An electron in a plane with charges 4 and −3 at a separation of 0.3: a moment bootstrap for the energy, and which identities to add

An electron moves in the xz plane around two fixed point charges on the z axis: A, of charge 4, at z = −0.15, and B, of charge −3, at z = 0.15. Its distances are a from A and b from B. E is the ground-state energy. In atomic units, without the constant Coulomb energy between A and B,
  H = −∇²/2 + V, with V = 3/b − 4/a.
A large variational calculation gives E ≈ −21.7254 (computed), and the continuum starts at 0. The task is to prove a lower bound without a basis set.

The configurations are |a − b| ≤ 0.3 ≤ a + b. Let c = (a² + b² − 0.09)/(2ab), the cosine of the angle between the directions to A and B. The lowest state is unique and has no nodes, so it is a function of a and b. With Δ = ∇²,
  |∇a|² = 1, |∇b|² = 1, ∇a·∇b = c, Δa = 1/a, Δb = 1/b.

Let ψ be the lowest state, ⟨X⟩ the mean of X with weight |ψ|², and g = ∇ ln ψ. For any function f, ⟨f(H − E)⟩ = 0, which after integrating by parts reads
  ⟨f|g|²/2 + f(V − E) − Δf/4⟩ = 0.
For any vector field Y, integrating by parts gives
  ⟨Y·g + div Y/2⟩ = 0,
where div(h∇v) = ∇h·∇v + hΔv. Here Y and ∇f must stay bounded near the charges, have no jumps, and grow at most like a power, so that no boundary term is left. The bootstrap keeps a few of these identities, forgets that they come from a wave function, and allows any probability distribution of the configuration and of g that satisfies them. The bound is the lowest energy of any allowed distribution. An identity that this distribution already satisfies can't improve it alone. One that it violates may not either, if other distributions tie with it. To prove a bound, add the identities with multipliers, so that f and Y become sums. Completing the square in g gives
  ⟨f(V − E) − Δf/4 + div Y/2 − |Y|²/(2f)⟩ ≤ 0, provided that f ≥ 0.
So if the function in these brackets is nowhere negative with E₀ in place of E, then (E − E₀)⟨f⟩ ≥ 0, and E ≥ E₀. “Proved” means that this was verified rigorously for all configurations by Bernstein subdivision. Proved bounds are rounded down, and the gaps and their percentages come from the bounds and E as printed. Limits are for ε → 0⁺, and a vanishing probability can still add to a mean that is large there. The distributions are rounded, so they meet even the kept identities only to within about 3% of their terms.

Each round scans a list of 29 simple identities for single additions, taking each f with its matching Y. It also looks for groups, by adding all the identities up to some degree and, if they gain, dropping the least useful in turn. It sets aside additions that gain too little, are numerically doubtful, or would bring more than 6 new identities or 17 in all. Of the rest it keeps the one with the largest estimate of ln(old gap/new gap)/(n + 1), even if another has a better bound. Here n is the number of identities added, and the gap is to the computed E. Any other additions shown are picked afterwards, and only if their bounds are worse and don't nearly tie. The tests on the distributions also come afterwards, and play no part in the choice.

Start with (1), (2) and (3):
  (1) f = 1: ⟨|g|²⟩/2 + 3⟨1/b⟩ − 4⟨1/a⟩ − E = 0.
  (2) Y = ∇a: ⟨∇a·g⟩ + ⟨1/a⟩/2 = 0.
  (3) Y = ∇b: ⟨∇b·g⟩ + ⟨1/b⟩/2 = 0.
With f = 1 and Y = 8.1∇a − 0.7∇b, E ≥ −27.4 is proved, which leaves a gap of 5.7 to the computed E.
The allowed distribution with the lowest energy is about this one (computed), which no wave function has:
  probability 0.59 at a = 1/ε, b = 1/ε + 0.3 (far away, on the axis, on the side of A), with g = −8.1∇a + 0.7∇b
  probability 0.41 at a = 0.026, b = 0.274 (between A and B, on the side of A), with g = −8.1∇a + 0.7∇b

Round 1. Some of the candidate identities, tested on this distribution with E = −27.4:
  (4) f = a²: ⟨a²|g|²⟩/2 − 1 + 3⟨a²/b⟩ − 4⟨a⟩ − E⟨a²⟩ = 0.
    Here the left side tends to +∞.
  (5) Y = a²∇a: ⟨a²∇a·g⟩ + 3⟨a⟩/2 = 0.
    Here the left side tends to −∞.
  (6) Y = a²∇b: ⟨a²∇b·g⟩ + ⟨a²/b⟩/2 + ⟨ac⟩ = 0.
    Here the left side tends to −∞.
  (7) f = b: ⟨b|g|²⟩/2 − ⟨1/b⟩/4 + 3 − 4⟨b/a⟩ − E⟨b⟩ = 0.
    Here the left side tends to +∞.
  (8) f = ab: ⟨ab|g|²⟩/2 − ⟨a/b⟩/4 − ⟨b/a⟩/4 + 3⟨a⟩ − 4⟨b⟩ − ⟨c⟩/2 − E⟨ab⟩ = 0.
    Here the left side tends to +∞.
  (9) Y = ab∇a: ⟨ab∇a·g⟩ + ⟨b⟩ + ⟨ac⟩/2 = 0.
    Here the left side tends to −∞.
  (10) Y = ab∇b: ⟨ab∇b·g⟩ + ⟨a⟩ + ⟨bc⟩/2 = 0.
    Here the left side tends to −∞.
Adding identities to those kept so far would give (computed):
  (4), (5) and (6): E ≥ −23.1
  (7): E ≥ −22.6
  (8), (9) and (10): E ≥ −22.7
Keep (7). With f = 1 + 0.5b and Y = 9.23∇a − 0.27∇b, E ≥ −22.61 is proved, which leaves a gap of 0.88.
The allowed distribution with the lowest energy is about this one (computed), which no wave function has:
  probability 0.78 at a = 0.083, b = 0.34 (on the side of A), with g = −7.89∇a + 0.23∇b
  probability 0.22 at a = 0.034, b = 0.266 (between A and B, on the side of A), with g = −8.15∇a + 0.24∇b

Round 2. Some of the candidate identities, tested on this distribution with E = −22.61:
  (11) Y = b∇b: ⟨b∇b·g⟩ + 1 = 0.
    Here the left side is −0.65 + 1.00 ≈ 0.35.
  (12) f = a: ⟨a|g|²⟩/2 − ⟨1/a⟩/4 − 4 + 3⟨a/b⟩ − E⟨a⟩ = 0.
    Here the left side is 2.21 − 3.97 − 4.00 + 0.66 + 1.63 ≈ −3.47.
  (13) Y = a∇b: ⟨a∇b·g⟩ + ⟨a/b⟩/2 + ⟨c⟩/2 = 0.
    Here the left side is −0.216 + 0.109 + 0.114 ≈ 0.007.
  (14) f = b²: ⟨b²|g|²⟩/2 − 1 − 4⟨b²/a⟩ + 3⟨b⟩ − E⟨b²⟩ = 0.
    Here the left side is 3.26 − 1.00 − 6.18 + 0.97 + 2.39 ≈ −0.56.
  (15) Y = b²∇a: ⟨b²∇a·g⟩ + ⟨b²/a⟩/2 + ⟨bc⟩ = 0.
    Here the left side is −0.830 + 0.772 + 0.094 ≈ 0.036.
  (16) Y = b²∇b: ⟨b²∇b·g⟩ + 3⟨b⟩/2 = 0.
    Here the left side is −0.258 + 0.486 ≈ 0.228.
Adding identities to those kept so far would give (computed):
  (11), (12) and (13): E ≥ −22.25
  (14), (15) and (16): E ≥ −22.56
  (13): no gain (meaning under about 1% of what is left to gain)
  (11): E ≥ −22.55
Keep (11), (12) and (13). Leaving one of them out would give, for example (computed):
  (11) and (13) alone: E ≥ −22.53
  (11) and (12) alone: E ≥ −22.38
With f = 1 − 0.1a + 0.35b and Y = 8.79∇a + (−0.47 − 1.6a + 0.7b)∇b, E ≥ −22.26 is proved, which leaves a gap of 0.53.
The allowed distribution with the lowest energy is about this one (computed), which no wave function has:
  probability 0.4 at a = 0.104, b = 0.404 (on the axis, on the side of A), with g = −7.77∇a + 0.31∇b
  probability 0.33 at a = 0.2, b = 0.33 (on the side of A), with g = −8.02∇a + 0.51∇b
  probability 0.27 at a = 0.076, b = 0.224 (between A and B, on the side of A), with g = −8.21∇a + 0.41∇b
  probability 6.7ε at a = ε, b = 0.3 + ε (at A), with g = −7.95∇a + 0.24∇b

Round 3. Some of the candidate identities, tested on this distribution with E = −22.26:
  (17) Y = a∇a: ⟨a∇a·g⟩ + 1 = 0.
    Here the left side is −1.00 + 1.00 ≈ 0.00.
  (14) as above.
    Here the left side is 3.41 − 1.00 − 6.35 + 0.99 + 2.55 ≈ −0.40.
  (8) as above.
    Here the left side is 1.30 − 0.10 − 1.23 + 0.38 − 1.32 − 0.14 + 0.96 ≈ −0.15.
  (15) as above.
    Here the left side is −0.884 + 0.794 + 0.150 ≈ 0.060.
  (16) as above.
    Here the left side is −0.481 + 0.496 ≈ 0.015.
  (4) as above.
    Here the left side is 0.58 − 1.00 + 0.17 − 0.51 + 0.42 ≈ −0.34.
  (5) as above.
    Here the left side is −0.149 + 0.192 ≈ 0.043.
  (6) as above.
    Here the left side is −0.0593 + 0.0288 + 0.0505 ≈ 0.0200.
Adding identities to those kept so far would give (computed):
  (17): no gain
  (8) and (14): E ≥ −22.09
  (14), (15) and (16): E ≥ −22.17
  (4), (5) and (6): E ≥ −22.18
Keep (8) and (14). Leaving one of them out would give, for example (computed):
  (14) alone: no gain
  (8) alone: no gain
With f = 1 − 0.37a + 0.92b + ab − b² and Y = 9.454∇a + (−0.462 − a + 0.3b)∇b, E ≥ −22.1 is proved, which leaves a gap of 0.37.

Round 4. Some of the candidate identities:
  (18) f = b³: ⟨b³|g|²⟩/2 − 9⟨b⟩/4 − 4⟨b³/a⟩ + 3⟨b²⟩ − E⟨b³⟩ = 0.
  (19) Y = b³∇a: ⟨b³∇a·g⟩ + ⟨b³/a⟩/2 + 3⟨b²c⟩/2 = 0.
  (20) Y = b³∇b: ⟨b³∇b·g⟩ + 2⟨b²⟩ = 0.
  (21) Y = b∇a: ⟨b∇a·g⟩ + ⟨b/a⟩/2 + ⟨c⟩/2 = 0.
Adding identities to those kept so far would give (computed):
  (5): no gain
  (17): E ≥ −22.08
  (18), (19) and (20): E ≥ −21.90
  (21): no gain
Keep (18), (19) and (20). Leaving one of them out would give, for example (computed):
  (18) and (19) alone: E ≥ −21.91
With f = 1 − 0.184a + 2.253b + 0.4ab − 3.4b² + 1.4b³ and Y = (11.284 − 2b³)∇a + (−0.383 − 0.1a + 0.05b − 1.7b³)∇b, E ≥ −21.906 is proved, which leaves a gap of 0.18.
The allowed distribution with the lowest energy is left out, because once rounded it would make an addition that gains look useless.

Round 5. Adding identities to those kept so far would give (computed):
  (15): E ≥ −21.870
  (15) and (21): E ≥ −21.851
  (21): E ≥ −21.887
  (17): no gain
  (4), (5) and (6): E ≥ −21.860
  (9): no gain
  (10): E ≥ −21.894
Keep (15) and (21). With f = 1 − 0.186a + 6.836b + 0.3ab − 17.35b² + 13.9b³ and Y = (13.2792 + 23b − 80b² + 70b³)∇a + (0.634 + 0.05a − 6.5b + 16b³)∇b, E ≥ −21.855 is proved, which leaves a gap of 0.13.
One more round was tried, but did not end in a better proved bound.

With 14 identities, the gap is 2.3% of the first one, and 0.60% of the binding energy.